Staging in an intercalation compound, with V₁, V₂, V₃, V₄, W and μ

Each gallery of an infinite layered host is empty or full, n = 0 or 1. The energy is the sum over i of w = V₁nᵢ₋₁nᵢ + V₂nᵢ₋₂nᵢ + V₃nᵢ₋₃nᵢ + V₄nᵢ₋₄nᵢ + Wnᵢ₋₂nᵢ₋₁nᵢ − μnᵢ. Bound the least energy per gallery, E₀, over all sequences, for (V₁, V₂, V₃, V₄, W, μ) = (2, 2, 2, −1, −2, 5), (−4, 4, 2, 3, 2, 4) and (3, 2, 3, 3, 3, 10).

A sequence is a walk v → v′ on 16 states, the last four symbols, and w(x) is the cost of appending x. For any function u, u(v′) − u(v) telescopes, so E₀ ≥ min [w + u(v′) − u(v)] over all steps. Any cycle's mean cost is an upper bound, and the best u reaches the minimum mean cycle.

For (2, 2, 2, −1, −2, 5), no step is cheaper than appending 1 to 1000, so E₀ ≥ −1 − 5 = −6.

v | w(0) | w(1)
0000 | 0 | −5
0001 | 0 | −3
0010 | 0 | −3
0011 | 0 | −3
0100 | 0 | −3
0101 | 0 | −1
0110 | 0 | −1
0111 | 0 | −1
1000 | 0 | −6
1001 | 0 | −4
1010 | 0 | −4
1011 | 0 | −4
1100 | 0 | −4
1101 | 0 | −2
1110 | 0 | −2
1111 | 0 | −2

Write the state as abde. A linear program finds the best polynomial u of each degree.
Karp's algorithm finds the cycle (00111), which gives E₀ ≤ −11/5. Gaps are relative to the full range of the energy per gallery, from the minimum to the maximum mean cycle, 11/5.
Degree 1, 4 coefficients: u = 2e − a gives E₀ ≥ −3, a gap of 36%.
Degree 2, 10 coefficients: u = (3d + 11e + 4ab + 6bd − 4a − 3be)/4 gives E₀ ≥ −9/4, a gap of 2.3%.
Degree 3, 14 coefficients: u = (4d + 15e + 5ab + 8bd − 4a − ae − 4be − abd)/5 gives E₀ ≥ −11/5. Then no excess Δ = w + u(v′) − u(v) + 11/5 is negative:

v | u | Δ(0) | Δ(1)
0000 | 0 | 11/5 | 1/5
0001 | 3 | 0 | 0
0010 | 4/5 | 7/5 | 3/5
0011 | 19/5 | 4/5 | 0
0100 | 0 | 7/5 | 6/5
0101 | 11/5 | 0 | 9/5
0110 | 12/5 | 0 | 1
0111 | 23/5 | 0 | 1
1000 | −4/5 | 3 | 0
1001 | 2 | 1 | 0
1010 | 0 | 11/5 | 2/5
1011 | 14/5 | 9/5 | 0
1100 | 1/5 | 6/5 | 0
1101 | 11/5 | 0 | 4/5
1110 | 12/5 | 0 | 0
1111 | 22/5 | 1/5 | 1/5

Δ vanishes along 0111 → 1110 → 1100 → 1001 → 0011 → 0111, which repeats (00111), with spacings 3, 1 and 1, so E₀ = (2V₁ + V₂ + V₃ + 2V₄ + W − 3μ)/5 = −11/5. No other cycle ties. A cheapest fault, …(00111) 0111 (00111)…, pays 4/5 on 1101 → 1011. Now vary V₄ alone. As E₀ is concave, certificates at the crossings and limits (not shown) prove the whole table.

a ground state | E₀ | range
(1) | V₄ − 1 | V₄ ≤ −4/3
(00111) | (2V₄ − 9)/5 | −4/3 ≤ V₄ ≤ −1/7
(000111) | (V₄ − 11)/6 | −1/7 ≤ V₄ ≤ 11/7
(0000111) | −11/7 | V₄ ≥ 11/7

For (−4, 4, 2, 3, 2, 4), no step is cheaper than appending 1 to 0001, so E₀ ≥ −4 − 4 = −8.

v | w(0) | w(1)
0000 | 0 | −4
0001 | 0 | −8
0010 | 0 | 0
0011 | 0 | −2
0100 | 0 | −2
0101 | 0 | −6
0110 | 0 | 2
0111 | 0 | 0
1000 | 0 | −1
1001 | 0 | −5
1010 | 0 | 3
1011 | 0 | 1
1100 | 0 | 1
1101 | 0 | −3
1110 | 0 | 5
1111 | 0 | 3

Karp's algorithm finds the cycle (000011), which gives E₀ ≤ −2. Gaps are relative to the full range, 5.
Degree 1, 4 coefficients: u = 4d gives E₀ ≥ −4, a gap of 40%.
Degree 2, 10 coefficients: u = 2a + 2b + 4d + 2e − 2ad − 2be + 2de gives E₀ ≥ −2. Then no excess Δ = w + u(v′) − u(v) + 2 is negative:

v | u | Δ(0) | Δ(1)
0000 | 0 | 2 | 0
0001 | 2 | 4 | 0
0010 | 4 | 0 | 0
0011 | 8 | 0 | 0
0100 | 2 | 2 | 2
0101 | 2 | 4 | 2
0110 | 6 | 0 | 2
0111 | 8 | 0 | 2
1000 | 2 | 0 | 1
1001 | 4 | 2 | 1
1010 | 4 | 0 | 3
1011 | 8 | 0 | 3
1100 | 4 | 0 | 3
1101 | 4 | 2 | 3
1110 | 6 | 0 | 5
1111 | 8 | 0 | 5

Δ vanishes along 0011 → 0110 → 1100 → 1000 → 0000 → 0001 → 0011, which repeats (000011), with spacings 5 and 1, so E₀ = (V₁ − 2μ)/6 = −2. Other cycles, such as (0000111), have no excess either. In all, 9 steps on 8 states lie on such cycles. The largest eigenvalue of their adjacency matrix is the root 1.1128 of x⁷ − x − 1, whose logarithm, 0.107, is the residual entropy per gallery. Now vary μ alone.

a ground state | E₀ | range
(0) | 0 | μ ≤ −2
(000011) | (−2 − μ)/3 | −2 ≤ μ ≤ 4
(0000111) | (−2 − 3μ)/7 | 4 ≤ μ ≤ 19/3
(000111) | (1 − 3μ)/6 | 19/3 ≤ μ ≤ 23/3
(0001111) | (5 − 4μ)/7 | 23/3 ≤ μ ≤ 10
(001111) | (5 − 2μ)/3 | 10 ≤ μ ≤ 16
(1) | 7 − μ | μ ≥ 16

For (3, 2, 3, 3, 3, 10), no step is cheaper than appending 1 to 0000, so E₀ ≥ −10.

v | w(0) | w(1)
0000 | 0 | −10
0001 | 0 | −7
0010 | 0 | −8
0011 | 0 | −2
0100 | 0 | −7
0101 | 0 | −4
0110 | 0 | −5
0111 | 0 | 1
1000 | 0 | −7
1001 | 0 | −4
1010 | 0 | −5
1011 | 0 | 1
1100 | 0 | −4
1101 | 0 | −1
1110 | 0 | −2
1111 | 0 | 4

Karp's algorithm finds the cycle (00101), which gives E₀ ≤ −3. Gaps are relative to the full range, 7.
Degree 1, 4 coefficients: u = 2d + 5e gives E₀ ≥ −5, a gap of 29%.
Degree 2, 10 coefficients: u = (40a + 49b + 59d + 90e − 8ab − 9ad − 31ae − 9bd − 17be − 9de)/13 gives E₀ ≥ −41/13, a gap of 2.2%.
Degree 3, 14 coefficients: u = 3a + 4b + 5d + 7e − ab − ad − 2ae − bd − be − de − 3bde gives E₀ ≥ −3. Then no excess Δ = w + u(v′) − u(v) + 3 is negative:

v | u | Δ(0) | Δ(1)
0000 | 0 | 3 | 0
0001 | 7 | 1 | 0
0010 | 5 | 2 | 0
0011 | 11 | 0 | 0
0100 | 4 | 2 | 0
0101 | 10 | 0 | 0
0110 | 8 | 1 | 0
0111 | 10 | 2 | 3
1000 | 3 | 0 | 0
1001 | 8 | 0 | 2
1010 | 7 | 0 | 1
1011 | 11 | 0 | 3
1100 | 6 | 0 | 1
1101 | 10 | 0 | 3
1110 | 9 | 0 | 2
1111 | 9 | 3 | 7

Δ vanishes along 0101 → 1010 → 0100 → 1001 → 0010 → 0101, which repeats (00101), with spacings 3 and 2, so E₀ = (V₂ + V₃ − 2μ)/5 = −3. Other cycles, such as (00101101), have no excess either. In all, 9 steps on 8 states lie on such cycles. The largest eigenvalue of their adjacency matrix is the root 1.1148 of x⁸ − x³ − 1, whose logarithm, 0.109, is the residual entropy per gallery. Now vary V₃ alone.

a ground state | E₀ | range
(1) | 1 + V₃ | V₃ ≤ −15
(011) | (2V₃ − 12)/3 | −15 ≤ V₃ ≤ −3/7
(00101101) | (3V₃ − 33)/8 | −3/7 ≤ V₃ ≤ 3
(00101) | (V₃ − 18)/5 | 3 ≤ V₃ ≤ 23/6
(000011) | −17/6 | V₃ ≥ 23/6